Free energy of the spin-½ XY ferromagnet in a field on the CdSO₄ net with two types of bond at T = 6

The infinite CdSO₄ net has sites A and B in each cell (x,y,z). With a bare letter meaning cell 0, the bonds of type 1 are the translates of A–B and A–B(0,0,−1); those of type 2 are the translates of A–A(0,1,0) and B–B(1,0,0). Each site has Pauli matrices X, Y, Z, and H is the sum of −XᵢXⱼ − YᵢYⱼ over bonds of type 1, −2 XᵢXⱼ − 2 YᵢYⱼ over bonds of type 2 and −Zᵢ over sites. Bound f = −T ln tr e^(−H/T) per site.

Bounds are rounded outwards (lower ones down, upper ones up). Gaps and their scale Δ come from the printed numbers, and Δ is rounded up.

Cover the lattice with copies of a tile of N sites. The product of their Gibbs states gives Nf ≤ −T ln tr e^(−H_tile/T) + ⟨cut bonds⟩ (Gibbs–Bogoliubov). For a lower bound, put bonds related by H's symmetries in one class, and divide each coupling in the tile by the share of its class that the tiles keep. H is then the mean of that tiling's symmetric images, and as f is concave in H, Nf is at least the scaled tile's free energy.

The tile 1 = A, 2 = B has these levels, with Sᶻ = ΣZᵢ/2.
Sᶻ = 0: on ↑↓, ↓↑, [0, −2; −2, 0] gives −2, 2
Sᶻ = ±1: 0
These are without the field, which adds −2 Sᶻ.
The trace is 2e^(1/3) + 2e^(−1/3) ≈ 4.2243, and the cut bonds average zero, so f ≤ −4.3225. It lacks a class of bond, and so gives no lower bound.

The tile 1 = B(−1,0,0), 2 = A, 3 = B, 4 = A(0,1,0), repeated by (2,0,0), (1,1,0) and (0,0,1), has these levels.
Sᶻ = 0: on ↑↑↓↓, ↑↓↑↓, ↑↓↓↑, ↓↑↑↓, ↓↑↓↑, ↓↓↑↑, [0, −2, −4, −4, 0, 0; −2, 0, 0, 0, 0, 0; −4, 0, 0, 0, 0, −4; −4, 0, 0, 0, 0, −4; 0, 0, 0, 0, 0, −2; 0, 0, −4, −4, −2, 0] gives −2√17, −2, 0 (×2), 2, 2√17
Sᶻ = ±1: on ↑↑↑↓, ↑↑↓↑, ↑↓↑↑, ↓↑↑↑, [0, 0, −4, 0; 0, 0, −2, −4; −4, −2, 0, 0; 0, −4, 0, 0] gives −1 − √17, 1 − √17, −1 + √17, 1 + √17
Sᶻ = ±2: 0
These are without the field, which adds −2 Sᶻ.
The trace is e^(1.37) + e^(1.19) + e^(0.85) + e^(2/3) + e^(0.52) + … ≈ 21.448, so f ≤ −4.5984. Scaling 1–3, 2–4 by 2 and 2–3 by 4 makes the trace e^(2.98) + e^(2.49) + e^(1.82) + e^(4/3) + e^(1.16) + … ≈ 52.5375, so f ≥ −5.9423.

The tile 1 = A(0,−1,0), 2 = B(−1,0,0), 3 = A, 4 = B, 5 = B(1,0,0), 6 = A(0,1,0), repeated by (3,0,0), (1,1,0) and (0,0,1), has these levels.
Sᶻ = 0: −11.946, −10.970, −1 − √33 (×2), 1 − √33 (×2), −2 (×2), −0.977, 0 (×2), 0.977, 2 (×2), −1 + √33 (×2), 1 + √33 (×2), 10.970, 11.946
Sᶻ = ±1: −3 − √73, −6 (×3), 3 − √73, 0 (×5), −3 + √73, 6 (×3), 3 + √73
Sᶻ = ±2: on ↑↑↑↑↑↓, ↑↑↑↑↓↑, ↑↑↑↓↑↑, ↑↑↓↑↑↑, ↑↓↑↑↑↑, ↓↑↑↑↑↑, [0, 0, 0, −4, 0, 0; 0, 0, −4, 0, 0, 0; 0, −4, 0, −2, −4, 0; −4, 0, −2, 0, 0, −4; 0, 0, −4, 0, 0, 0; 0, 0, 0, −4, 0, 0] gives −1 − √33, 1 − √33, 0 (×2), −1 + √33, 1 + √33
Sᶻ = ±3: 0
These are without the field, which adds −2 Sᶻ.
With them unrounded, the trace is e^(2.26) + e^(1.99) + e^(1.83) + e^(1.79) + e^(1.59) + … ≈ 108.19, so f ≤ −4.6838. Scaling 1–3, 2–4, 4–5, 3–6 by 3/2 and 3–4 by 6 makes the trace e^(3.90) + e^(3.76) + e^(3.40) + e^(3.24) + e^(3.06) + … ≈ 338.933, so f ≥ −5.8259.

These are the bounds from the tiles found to keep the most squared coupling, with times that leave out that search.
N | bonds kept | f ≥ | f ≤ | time
2 | 1 of 4 | – | −4.3225 | <0.01 s
4 | 3 of 8 | −5.9423 | −4.5984 | <0.01 s
6 | 5 of 12 | −5.8259 | −4.6838 | 0.01 s
8 | 7 of 16 | −5.9397 | −4.7279 | 0.03 s
10 | 9 of 20 | −6.0563 | −4.7543 | 0.1 s
12 | 11 of 24 | −6.1536 | −4.7719 | 3 s

Now order the sites by z, then y, then x, then letter. Give each a shield, a few earlier sites, and let h be its bonds to earlier sites plus its field. By strong subadditivity, f is at least the mean over sites of ⟨h⟩ − T[S(site and shield) − S(shield)]. Each term alone is at least −T ln λmax(R), where R is e^(−h/T) traced over the site.
A has the earlier neighbours A(0,−1,0), B(0,0,−1), and R has eigenvalues 2.086, 2.304, 2.336, 2.554. Its shield then grows by B(−1,0,0), B(0,1,−1), B(0,2,−1).
B has the earlier neighbours A, B(−1,0,0), and R has eigenvalues 2.086, 2.304, 2.336, 2.554. Its shield then grows by A(1,−1,0), B(0,−1,0), B(1,0,−1).
So −3 ln(2.554 × 2.554) gives f ≥ −5.63. The Markov entropy decomposition instead minimizes that mean over density matrices that agree wherever their images under H's symmetries overlap, with shields grown to k sites. Its gap to the best tiling's f ≤ −4.7719 is given relative to Δ = 0.895, the most that the best lower bound lets f lie below −T ln 2.
k | unknown averages | f ≥ | gap/Δ | time
2 | 11 | −5.2760 | 56% | 0.1 s
3 | 65 | −5.0973 | 36% | 0.3 s
4 | 261 | −5.0737 | 34% | 1 s
5 | 1020 | −5.0531 | 31% | 6 s

These are some uncertified averages in the density matrices that attain those bounds, with a dash where none of them holds the sites.
average | k = 2 | k = 3 | k = 5
⟨XX⟩ on A, B | 0.308 | 0.211 | 0.174
⟨XX⟩ on A, A(0,1,0) | 0.343 | 0.333 | 0.320
⟨Z⟩ on A | 0.121 | 0.127 | 0.128
⟨XX⟩ on A, B(−1,0,0) | 0.556 | 0.191 | 0.098
⟨XX⟩ on A(0,−1,0), B(−1,0,0) | – | 0.161 | 0.083
⟨XX⟩ on B(0,0,−1), B(−1,0,0) | – | 0.570 | 0.067
⟨XX⟩ on A, A(1,−1,0) | – | 0.403 | 0.144
⟨XX⟩ on B(−1,0,0), A(1,−1,0) | – | 0.248 | 0.154

With translations as the only lattice symmetry, k = 3 gives −5.1662. For comparison, the high-temperature series −T ln 2 − (11/2)T⁻¹ + (227/12)T⁻³ is no bound. It is set beside the bounds on f here.
T | k = 3 ≥ | tiles ≤ | series
24 | −16.867 | −16.798 | −16.863
12 | −8.783 | −8.638 | −8.765
6 | −5.098 | −4.771 | −4.988
3 | −3.875 | −3.144 | −3.212
3/2 | −3.828 | −2.605 | 0.899